A rotating quantum dot: 6 electrons (5 up, 1 down) with angular momentum 10 at coupling 1

In the 2D continuum and in oscillator units, 6 electrons (5 up, 1 down) have H = Σ (pᵢ² + rᵢ²)/2 + Σ 1/rᵢⱼ, with 15 pairs. Bound the lowest energy E with total angular momentum 10.

Final and intermediate bounds are rounded outwards (lower ones down, upper ones up), with their coefficients rounded in the safe direction. Gaps come from the printed bounds.

1. No repulsion. Angular momentum 10 takes at least 10 quanta, so E ≥ 10 + 6 = 16.

2. A tangent. 1/r is convex in r², so 1/r ≥ 3/(2d) − r²/(2d³) for any d > 0, which leaves a solvable oscillator. The sum of rᵢⱼ² is the particle number times the sum of squared distances from the centre of mass, so only the relative modes soften, to a frequency Ω. Here Ω² = 1 − 6/d³ and the constant is 22.5/d. The 10 quanta cost 1 each in the centre of mass and Ω < 1 otherwise, so with zero-point motion the oscillators give at least 1 + 15Ω. At and near the optimized d:
d = 2.4: Ω = √(1 − 6/2.4³) ≥ 0.7523 and E ≥ 1 + 15·0.7523 + 22.5/2.4 ≥ 21.659
d = 2.7: Ω = √(1 − 6/2.7³) ≥ 0.8337 and E ≥ 1 + 15·0.8337 + 22.5/2.7 ≥ 21.838
d = 3.4: Ω = √(1 − 6/3.4³) ≥ 0.9205 and E ≥ 1 + 15·0.9205 + 22.5/3.4 ≥ 21.425

3. A determinant. Fill the unit oscillator's orbitals, labelled by right and left circular quanta: (0,0) (1,0) (2,0) (3,0) (4,0) for spin up; (0,0) for spin down. The pair distribution follows from the form factors ⟨a|e^(ik·r)|b⟩, quoted without e^(−x/2), where x = k²/2. Each mode contributes the Laguerre polynomial Lₙ(y) on the diagonal, and the squared modulus (m!/n!)y^(n−m)[Lₘ^(n−m)(y)]² between m < n quanta, with y = x/2. The squared form factors between different orbitals are x/2 for (0,0)(1,0); x²/8 for (0,0)(2,0); x³/48 for (0,0)(3,0); x⁴/384 for (0,0)(4,0); x − x²/2 + x³/16 for (1,0)(2,0); 3x²/8 − x³/8 + x⁴/96 for (1,0)(3,0); x³/12 − x⁴/48 + x⁵/768 for (1,0)(4,0); 3x/2 − 3x²/2 + x³/2 − x⁴/16 + x⁵/384 for (2,0)(3,0); 3x²/4 − x³/2 + 11x⁴/96 − x⁵/96 + x⁶/3072 for (2,0)(4,0); 2x − 3x² + 13x³/8 − 19x⁴/48 + 3x⁵/64 − x⁶/384 + x⁷/18432 for (3,0)(4,0).
The diagonal form factors sum to 6 − 5x + 5x²/4 − 5x³/48 + x⁴/384, whose square is 36 − 60x + 40x² − 55x³/4 + 253x⁴/96 − 55x⁵/192 + 5x⁶/288 − 5x⁷/9216 + x⁸/147456.
Exchange removes the sum of all squared moduli, 5 + 5x²/2 − 5x³/4 + 5x⁴/12 − 9x⁵/128 + 31x⁶/4608 − x⁷/3072 + x⁸/147456 (spin up) and 1 (spin down).
Halving the rest, Σ⟨e^(ik·rᵢⱼ)⟩ = (15 − 30x + 75x²/4 − 25x³/4 + 71x⁴/64 − 83x⁵/768 + 49x⁶/9216 − x⁷/9216)e^(−x). By Fourier transformation, xʲe^(−x) adds to ⟨rˢ⟩ the Gaussian's value times (−s/2)(1 − s/2)…(j − 1 − s/2).
In Σ⟨1/rᵢⱼ⟩ the powers of x count as 1, 1/2, 3/4, 15/8, … times √(π/2), which gives (15 − 15 + 225/16 − 375/32 + 7455/1024 − 26145/8192 + 56595/65536 − 15015/131072)·√(π/2) ≤ 9.0007.
No particle can lose a quantum, so the centre of mass is in its ground state, and the relative motion has the oscillator energy 10 + 5 = 15, half of it kinetic.

4. The upper bound. Stretching only the relative coordinates by t gives ⟨H⟩ ≤ 1 + 15/(2t²) + 15t²/2 + 9.0007/t. At t = 1.14, E ≤ 24.414.

Result: 21.838 ≤ E ≤ 24.414. The gap is 30.6% of the trial energy's rise above step 1, 8.414.

The single tangent and the same determinant at other couplings, with gaps relative to the upper bound's rise above 16:
Coupling 0.2: 17.2124 ≤ 1 + 15·√(1 − 1.2/2.5³) + 4.5/2.5 ≤ E ≤ 1 + (15/2)(1.03² + 1/1.03²) + 1.80014/1.03 ≤ 17.7740, a gap of 31.7%
Coupling 0.6: 19.568 ≤ 1 + 15·√(1 − 3.6/2.6³) + 13.5/2.6 ≤ E ≤ 1 + (15/2)(1.09² + 1/1.09²) + 5.40042/1.09 ≤ 21.178, a gap of 31.1%
Coupling 1.5: 24.575 ≤ 1 + 15·√(1 − 9/2.8³) + 33.75/2.8 ≤ E ≤ 1 + (15/2)(1.2² + 1/1.2²) + 13.50105/1.2 ≤ 28.260, a gap of 30.1%
Coupling 2.5: 29.75 ≤ 1 + 15·√(1 − 15/3³) + 56.25/3 ≤ E ≤ 1 + (15/2)(1.3² + 1/1.3²) + 22.50175/1.3 ≤ 35.422, a gap of 29.2%
Coupling 5: 41.396 ≤ 1 + 15·√(1 − 30/3.43³) + 112.5/3.43 ≤ E ≤ 1 + (15/2)(1.54² + 1/1.54²) + 45.0035/1.54 ≤ 51.173, a gap of 27.8%

Second case. 6 electrons (4 up, 2 down) have H = Σ (pᵢ² + rᵢ²)/2 + Σ 1/rᵢⱼ, with 15 pairs.

1. No repulsion. As in the last case.

2. A tangent. As in the last case.

3. A determinant. Fill the unit oscillator's orbitals, labelled by right and left circular quanta: (0,0) (1,0) (2,0) (3,0) for spin up; (1,0) (3,0) for spin down. The squared form factors between different orbitals are x/2 for (0,0)(1,0); x²/8 for (0,0)(2,0); x³/48 for (0,0)(3,0); x − x²/2 + x³/16 for (1,0)(2,0); 3x²/8 − x³/8 + x⁴/96 for (1,0)(3,0); 3x/2 − 3x²/2 + x³/2 − x⁴/16 + x⁵/384 for (2,0)(3,0).
The diagonal form factors sum to 6 − 5x + 7x²/8 − x³/24, whose square is 36 − 60x + 71x²/2 − 37x³/4 + 227x⁴/192 − 7x⁵/96 + x⁶/576.
Exchange removes the sum of all squared moduli, 4 + 3x²/2 − x³/2 + 11x⁴/96 − x⁵/96 + x⁶/2304 (spin up) and 2 − 4x + 4x² − 17x³/12 + 43x⁴/192 − x⁵/64 + x⁶/2304 (spin down).
Halving the rest, Σ⟨e^(ik·rᵢⱼ)⟩ = (15 − 28x + 15x² − 11x³/3 + 27x⁴/64 − 3x⁵/128 + x⁶/2304)e^(−x).
In Σ⟨1/rᵢⱼ⟩ the powers of x count as 1, 1/2, 3/4, 15/8, … times √(π/2), which gives (15 − 14 + 45/4 − 55/8 + 2835/1024 − 2835/4096 + 1155/16384)·√(π/2) ≤ 9.4274.
Its centre of mass isn't in the ground state, so the determinant is kept whole, with the oscillator energy 16, half of it kinetic.

4. The upper bound. Stretching that state by t gives ⟨H⟩ ≤ 8/t² + 8t² + 9.4274/t. At t = 1.14, E ≤ 24.823.

Result: 21.838 ≤ E ≤ 24.823. The gap is 33.8% of the trial energy's rise above step 1, 8.823.

The single tangent and the same determinant at other couplings, with gaps relative to the upper bound's rise above 16:
Coupling 0.2: 17.2124 ≤ 1 + 15·√(1 − 1.2/2.5³) + 4.5/2.5 ≤ E ≤ 8(1.03² + 1/1.03²) + 1.88548/1.03 ≤ 17.8586, a gap of 34.8%
Coupling 0.6: 19.568 ≤ 1 + 15·√(1 − 3.6/2.6³) + 13.5/2.6 ≤ E ≤ 8(1.08² + 1/1.08²) + 5.65644/1.08 ≤ 21.428, a gap of 34.3%
Coupling 1.5: 24.575 ≤ 1 + 15·√(1 − 9/2.8³) + 33.75/2.8 ≤ E ≤ 8(1.2² + 1/1.2²) + 14.1411/1.2 ≤ 28.860, a gap of 33.3%
Coupling 2.5: 29.75 ≤ 1 + 15·√(1 − 15/3³) + 56.25/3 ≤ E ≤ 8(1.3² + 1/1.3²) + 23.5685/1.3 ≤ 36.384, a gap of 32.5%
Coupling 5: 41.396 ≤ 1 + 15·√(1 − 30/3.43³) + 112.5/3.43 ≤ E ≤ 8(1.53² + 1/1.53²) + 47.137/1.53 ≤ 52.954, a gap of 31.3%

Those upper bounds use this case's own determinant. H doesn't involve spin, so every level of the more polarized first case also occurs here, and its upper bounds carry over. At coupling 1 that improves 24.823 to E ≤ 24.414.

Third case. 6 electrons (3 up, 3 down) have H = Σ (pᵢ² + rᵢ²)/2 + Σ 1/rᵢⱼ, with 15 pairs.

1. No repulsion. As in the last case.

2. A tangent. As in the last case.

3. A determinant. Fill the unit oscillator's orbitals, labelled by right and left circular quanta: (0,0) (1,0) (3,0) for spin up; (1,0) (2,0) (3,0) for spin down. The squared form factors between different orbitals are x/2 for (0,0)(1,0); x³/48 for (0,0)(3,0); 3x²/8 − x³/8 + x⁴/96 for (1,0)(3,0); x − x²/2 + x³/16 for (1,0)(2,0); 3x/2 − 3x²/2 + x³/2 − x⁴/16 + x⁵/384 for (2,0)(3,0).
The diagonal form factors sum to 6 − 5x + 7x²/8 − x³/24, whose square is 36 − 60x + 71x²/2 − 37x³/4 + 227x⁴/192 − 7x⁵/96 + x⁶/576.
Exchange removes the sum of all squared moduli, 3 − 3x + 4x² − 11x³/8 + 43x⁴/192 − x⁵/64 + x⁶/2304 (spin up) and 3 − x + 5x²/4 − 13x³/24 + 11x⁴/96 − x⁵/96 + x⁶/2304 (spin down).
Halving the rest, Σ⟨e^(ik·rᵢⱼ)⟩ = (15 − 28x + 121x²/8 − 11x³/3 + 27x⁴/64 − 3x⁵/128 + x⁶/2304)e^(−x).
In Σ⟨1/rᵢⱼ⟩ the powers of x count as 1, 1/2, 3/4, 15/8, … times √(π/2), which gives (15 − 14 + 363/32 − 55/8 + 2835/1024 − 2835/4096 + 1155/16384)·√(π/2) ≤ 9.5449.
Its centre of mass isn't in the ground state, so the determinant is kept whole, with the oscillator energy 16, half of it kinetic.

4. The upper bound. Stretching that state by t gives ⟨H⟩ ≤ 8/t² + 8t² + 9.5449/t. At t = 1.14, E ≤ 24.926.

Result: 21.838 ≤ E ≤ 24.926. The gap is 34.6% of the trial energy's rise above step 1, 8.926.

The single tangent and the same determinant at other couplings, with gaps relative to the upper bound's rise above 16:
Coupling 0.2: 17.2124 ≤ 1 + 15·√(1 − 1.2/2.5³) + 4.5/2.5 ≤ E ≤ 8(1.03² + 1/1.03²) + 1.90898/1.03 ≤ 17.8814, a gap of 35.6%
Coupling 0.6: 19.568 ≤ 1 + 15·√(1 − 3.6/2.6³) + 13.5/2.6 ≤ E ≤ 8(1.09² + 1/1.09²) + 5.72694/1.09 ≤ 21.493, a gap of 35.0%
Coupling 1.5: 24.575 ≤ 1 + 15·√(1 − 9/2.8³) + 33.75/2.8 ≤ E ≤ 8(1.2² + 1/1.2²) + 14.31735/1.2 ≤ 29.007, a gap of 34.1%
Coupling 2.5: 29.75 ≤ 1 + 15·√(1 − 15/3³) + 56.25/3 ≤ E ≤ 8(1.3² + 1/1.3²) + 23.86225/1.3 ≤ 36.610, a gap of 33.3%
Coupling 5: 41.396 ≤ 1 + 15·√(1 − 30/3.43³) + 112.5/3.43 ≤ E ≤ 8(1.54² + 1/1.54²) + 47.7245/1.54 ≤ 53.336, a gap of 32.0%

Those upper bounds use this case's own determinant. H doesn't involve spin, so every level of the more polarized first case also occurs here, and its upper bounds carry over. At coupling 1 that improves 24.926 to E ≤ 24.414.